Bounds on the magnetization curve of the spin-1/2 Heisenberg antiferromagnet on a modulated dice lattice, J = (1, 1/3, 1, 1/4)

Spins 1/2 sit on an infinite dice lattice with a periodic pattern of couplings. Its 2D cell has three sites (A, B, C), and C(−1,0) is C shifted by (−1,0) cells. Each cell's six bonds form four symmetry classes:
class 1, J₁ = 1: A–B (making dimers)
class 2, J₂ = 1/3: A–C(−1,0), A–C(0,−1) (making chains)
class 3, J₃ = 1: A–B(1,0), A–B(0,1) (making chains)
class 4, J₄ = 1/4: A–C (making dimers)
H = Σ J Sᵢ·Sⱼ − h Σ Sᶻᵢ counts each bond once, with ħ = 1. Bound the ground-state energy per site e at every h ≥ 0, and the field h* at which all spins become polarized.

Decimal bounds and ranges are rounded outwards (lower ends down, upper ends up). Gaps and the trial energy's size come from the rounded bounds.

Let c₁, c₂, c₃, c₄ be the mean of ⟨S·S⟩ over each class, and m that of ⟨Sᶻ⟩, which by site letter is m = (1/3)m(A) + (1/3)m(B) + (1/3)m(C). Then e = (1/3)c₁ + (2/9)c₂ + (2/3)c₃ + (1/12)c₄ − hm. A piece with total spin T has Tᶻ ≤ T, so any rising line under its levels, plotted against T, is an operator inequality in Tᶻ. Averaged over the piece's symmetry copies, it holds for these means in any state. S₁, S₂, … are a piece's spins as listed, and a sum of spins shares its letter with its quantum number.

The bond A–B has levels −3/4, 1/4 at T = 0, 1, so c₁ ≥ max[−3/4, m(A) + m(B) − 3/4].
The bond A–C(−1,0) likewise gives c₂ ≥ max[−3/4, m(A) + m(C) − 3/4].
The bond A–B(1,0) likewise gives c₃ ≥ max[−3/4, m(A) + m(B) − 3/4].
The bond A–C likewise gives c₄ ≥ max[−3/4, m(A) + m(C) − 3/4].
(a) On the four-arm star {A, B, B(1,0), B(0,1), C(−1,0)}, K = S₂+S₃+S₄+S₅ and T = S₁+K give S₁·K = (1/2)T(T+1) − (1/2)K(K+1) − 3/8. Its lowest level for each T is −1, −3/2, 1 at T = 1/2, 3/2, 5/2, and Tᶻ averages to m(A) + 3m(B) + m(C). So
  c₁ + c₂ + 2c₃ ≥ max[−3/2, (5/2)m(A) + (15/2)m(B) + (5/2)m(C) − 21/4].
(b) On the three-arm star {A, C, C(−1,0), C(0,−1)}, K = S₂+S₃+S₄ and T = S₁+K give S₁·K = (1/2)T(T+1) − (1/2)K(K+1) − 3/8. Its lowest level for each T is −3/4, −5/4, 3/4 at T = 0, 1, 2, and Tᶻ averages to m(A) + 3m(C). So
  2c₂ + c₄ ≥ max[−5/4, 2m(A) + 6m(C) − 13/4].
(c) The three-arm star {A, B, B(1,0), B(0,1)} has the levels of (b), and Tᶻ averages to m(A) + 3m(B). So
  c₁ + 2c₃ ≥ max[−5/4, 2m(A) + 6m(B) − 13/4].

Minimizing e under these, with c₁ ≤ 1/4, c₂ ≤ 1/4, c₃ ≤ 1/4, c₄ ≤ 1/4, |m(A)| ≤ 1/2, |m(B)| ≤ 1/2 and |m(C)| ≤ 1/2, gives a broken line:
h | optimal c₁, c₂, c₃, c₄ | optimal m(A), m(B), m(C) | e ≥
0 to 3/7 | 1/4, −1/4, −3/4, −3/4 | −1/2, 1/2, 1/2 | −77/144 − (1/6)h
3/7 to 3/2 | −5/12, −1/4, −5/12, −7/20 | 0, 1/3, 2/5 | −361/720 − (11/45)h
3/2 to 7/2 | −5/12, −1/4, −5/12, 1/4 | 0, 1/3, 1/2 | −65/144 − (5/18)h
above 7/2 | 1/4, 1/4, 1/4, 1/4 | 1/2, 1/2, 1/2 | 47/144 − (1/2)h
As e is concave in h, and its slope is at least −1/2, only the corners need proof, each by a positive combination of the inequalities:
  h = 0: e = (1/12)c₄ + (2/9)(c₁ + c₂ + 2c₃) + (1/9)(c₁ + 2c₃) ≥ −1/16 − 1/3 − 5/36 = −77/144
  h = 3/7: e = (1/14)(c₄ − m(A) − m(C)) + (25/126)(c₁ + c₂ + 2c₃) + (1/84)(2c₂ + c₄ − 2m(A) − 6m(C)) + (1/9)(c₁ + 2c₃) + (1/42)(c₁ + 2c₃ − 2m(A) − 6m(B)) ≥ −3/56 − 25/84 − 13/336 − 5/36 − 13/168 = −611/1008
  h = 3/2: e = (1/12)(c₁ − m(A) − m(B)) + (1/6)(c₃ − m(A) − m(B)) + (1/18)(c₁ + c₂ + 2c₃) + (1/12)(2c₂ + c₄ − 2m(A) − 6m(C)) + (11/72)(c₁ + 2c₃) + (1/24)(c₁ + 2c₃ − 2m(A) − 6m(B)) ≥ −1/16 − 1/8 − 1/12 − 13/48 − 55/288 − 13/96 = −125/144
  h = 7/2: e = (5/9)(−m(C)) + (8/27)(c₁ − m(A) − m(B)) + (1/54)(c₂ − m(A) − m(C)) + (16/27)(c₃ − m(A) − m(B)) + (1/54)(2c₁ + 2c₂ + 4c₃ − 5m(A) − 15m(B) − 5m(C)) + (1/12)(2c₂ + c₄ − 2m(A) − 6m(C)) ≥ −5/18 − 2/9 − 1/72 − 4/9 − 7/36 − 13/48 = −205/144

Trial states give upper bounds. In the cone state the spins have azimuth 0° at A, 180° at B, 180° at C in every cell, and one polar angle θ. So e ≤ −(47/144) sin²θ + (47/144) cos²θ − (1/2)h cos θ, which is least at cos θ = (18/47)h, up to 1.
State 1 has A down and the rest up: c₁ = −1/4, c₂ = −1/4, c₃ = −1/4, c₄ = −1/4 and m = 1/6, so e ≤ −47/144 − (1/6)h.
State 2 has all spins up: c₁ = 1/4, c₂ = 1/4, c₃ = 1/4, c₄ = 1/4 and m = 1/2, so e ≤ 47/144 − (1/2)h.

The pieces are added one at a time below. Gaps are relative to 0.326, the size of the trial energy at h = 0. The last column is what the inequalities allow once e is at most the trial energy, before that is rounded.
h | e ≥ from bonds | with (a) | with (b) | with (c) | e ≤ | gap | m over its saturated value
0 | −0.980 | −0.591 | −0.591 | −0.535 | −0.326 (state 1) | 64% | ≤ 0.63
0.5 | −1.063 | −0.681 | −0.681 | −0.624 | −0.409 (state 1) | 66% | ≤ 0.68
1 | −1.146 | −0.792 | −0.792 | −0.746 | −0.493 (state 1) | 78% | ≤ 0.75
1.5 | −1.230 | −0.910 | −0.907 | −0.869 | −0.576 (state 1) | 90% | 0.05 to 0.85
2 | −1.313 | −1.049 | −1.035 | −1.007 | −0.709 (cone) | 91% | 0.17 to 0.96
2.5 | −1.396 | −1.188 | −1.163 | −1.146 | −0.924 (cone) | 68% | 0.31 to 1.00
3 | −1.480 | −1.327 | −1.291 | −1.285 | −1.173 (state 2) | 34% | 0.44 to 1.00

Above h = 7/2 the lower bound equals the polarized state's energy, so h* ≤ 7/2. The cone is lower than that state up to h = 47/18. Small tilts εu, with u = 6, −5, −1 on A, B, C, do better. As Σ(uᵢ − uⱼ)² is 121, 98, 242 and 49 by class, they change a cell's energy by ε²/2 times hΣSᵢuᵢ² − ΣJSᵢSⱼ(uᵢ − uⱼ)² = 31h − 4895/48, which is negative for h < 4895/1488. So 3.289 ≤ h* ≤ 3.500.